Exactly solvable pieces for the SU(4) Heisenberg model on the triangle-decorated PtS net, J = (1, 1/4, 1)

SU(4) spins, each with four colours, sit on the infinite PtS net with an extra site joined to both ends of every bond. Its 3D cell has twelve sites (A1, A2, B1, B2, C1 to C8), and B1(0,−1,0) is B1 shifted by (0,−1,0) cells. Each cell's 24 bonds form three symmetry classes:
class 1, J₁ = 1: A1–B1, A1–B1(0,−1,0), A1–B2(0,0,1), A1–B2(0,−1,1), A2–B1, A2–B1(−1,0,0), A2–B2, A2–B2(−1,0,0) (original bonds, making a connected net)
class 2, J₂ = 1/4: A1–C2(0,−1,1), A1–C4, A1–C6, A1–C7, A2–C1, A2–C3, A2–C5(−1,0,0), A2–C8 (making four-arm stars)
class 3, J₃ = 1: B1–C1, B1–C3(1,0,0), B1–C6(0,1,0), B1–C7, B2–C2, B2–C4(0,0,−1), B2–C5, B2–C8 (making four-arm stars)
H = Σ J Pᵢⱼ counts each bond once, and Pᵢⱼ swaps two sites' colours. Bound the ground-state energy per site, e.

Decimal bounds are rounded outwards (lower ones down, upper ones up). Gaps and percentages come from the printed numbers.

Let pₖ be the mean of ⟨P⟩ over class k. The classes have 2/3, 2/3 and 2/3 bonds per site, so e = (2/3)p₁ + (1/6)p₂ + (2/3)p₃. An operator inequality on a small piece, averaged over its symmetry copies, constrains p₁, p₂ and p₃ in any state. Minimizing e under such constraints gives a lower bound. A piece's sites are numbered as listed. The sum C of all swaps within a set equals Σ (column − row) over the boxes of its Young diagram, which has at most four rows, and subsets' diagrams combine by the Littlewood–Richardson rule. Diagrams are given by row lengths, in the order of the C terms.

Single bonds allow −1 ≤ p₁, p₂, p₃ ≤ 1, so e ≥ −3/2, with the optimum p = (−1, −1, −1).

Stars.
(a) On the four-arm star {B1, C1, C7, C3(1,0,0), C6(0,1,0)}, P₁₂+P₁₃+P₁₄+P₁₅ = C(1…5) − C(2…5) has minimum −3, at [2,1³] [2,1,1] (C = −5, −2), and next −2, for example at [2,2,1] [2,2] (C = −2, 0). Its four bonds of class 3 give 4p₃ ≥ −3, which the last optimum's −4 violates.
(b) On the eight-arm star {A1, B1, C4, C6, C7, B1(0,−1,0), B2(0,0,1), B2(0,−1,1), C2(0,−1,1)}, P₁₂+P₁₃+P₁₄+P₁₅+P₁₆+P₁₇+P₁₈+P₁₉ = C(1…9) − C(2…9) has minimum −3, at [3,3,2,1] [3,3,2] (C = −3, 0), [4,2,2,1] [4,2,2] (C = −1, 2), [4,3,1,1] [4,3,1] (C = 1, 4) and others, and next −2. Its bonds 1–2, 1–6, 1–7, 1–8 (class 1) and 1–3, 1–4, 1–5, 1–9 (class 2) give 4p₁ + 4p₂ ≥ −3, which the last optimum's −8 violates.
(c) The eight-arm star {B1, A1, A2, C1, C7, A1(0,1,0), A2(1,0,0), C3(1,0,0), C6(0,1,0)} has the levels of (b). Its bonds 1–2, 1–3, 1–6, 1–7 (class 1) and 1–4, 1–5, 1–8, 1–9 (class 3) give 4p₁ + 4p₃ ≥ −3, which the last optimum's −8 violates.
By (a), (b) and (c), e = (1/24)(4p₃) + (1/24)(4p₁ + 4p₂) + (1/8)(4p₁ + 4p₃) ≥ −1/8 − 1/8 − 3/8 = −5/8, now at p = (0, −3/4, −3/4).

Simplices gain nothing, as p = (0, −3/4, −3/4) still satisfies the one inequality kept for these pieces: p₁ + p₂ + p₃ ≥ −3, from equal weights on the triangle {A2, B1, C1}.

Complete multipartite pieces gain nothing, as p = (0, −3/4, −3/4) still satisfies the one inequality kept for these pieces: 4p₁ ≥ −4, from equal weights on the square {A1, A1(0,1,0), B1, B2(0,0,1)} (opposite corners first).

Pieces with weighted inner bonds gain nothing, as p = (0, −3/4, −3/4) still satisfies all 20 inequalities kept for these pieces, which aren't listed here.

Trial states give upper bounds.
A group of n sites, antisymmetrized in n colours, has P = −1 inside. Between groups of n and m sites with s colours in common, ⟨P⟩ = s/(nm).
Colour {A1, B1, C1, C7} with 1,2,3,4, {A2, B2, C5, C8} with 1,2,3,4, {C2} with 1, {C3} with 1, {C4} with 1 and {C6} with 1, and repeat in every cell. Then p₁ = (2 × (−1) + 6 × 1/4)/8 = −1/16, p₂ = (2 × (−1) + 6 × 1/4)/8 = −1/16 and p₃ = (4 × (−1) + 4 × 1/4)/8 = −3/8, so e ≤ −29/96 < −0.3020.
Random colours have e = 3/8, and the trial state gains 65/96 on that.

Each row keeps the pieces above it, except in the last column. Gaps run from the exact fractions above to the −29/96 of the trial state, relative to that gain.
pieces added | inequalities kept for these pieces (the strongest for each left side) | e ≥ | gap | e ≥ from these and single bonds
single bonds | 6 | −1.5000 | 177% | −1.5000
stars | 14 | −0.6250 | 48% | −0.6250
simplices | 1 | −0.6250 | 48% | −1.5000
complete multipartite pieces | 1 | −0.6250 | 48% | −1.5000
pieces with weighted inner bonds | 20 | −0.6250 | 48% | −1.5000
Of the inequalities kept in all rows together, 31 aren't printed above, as no bound in the table needs them.

So −0.6250 ≤ e ≤ −0.3020. The trial state leaves slack 3/2 in (a), 5/2 in (b) and 5/4 in (c). Multiplied by 1/24, 1/24 and 1/8, that is 19%, 32% and 48% of the gap of 31/96 (99% in all, owing to rounding). With e ≤ −29/96, single bonds and the lettered inequalities force p₁ ≤ 0.547; −0.750 ≤ p₃ ≤ 0.485.

Varying J₃ alone also uses:
  4p₁ ≥ −3, from equal weights on the four-arm star {A1, B1, B1(0,−1,0), B2(0,0,1), B2(0,−1,1)}
The bound is then a broken line:
J₃ | optimal p | e ≥
0 to 3/4 | (−3/4, 0, 0) | −1/2
3/4 to 2 | (0, −3/4, −3/4) | −1/8 − (1/2)J₃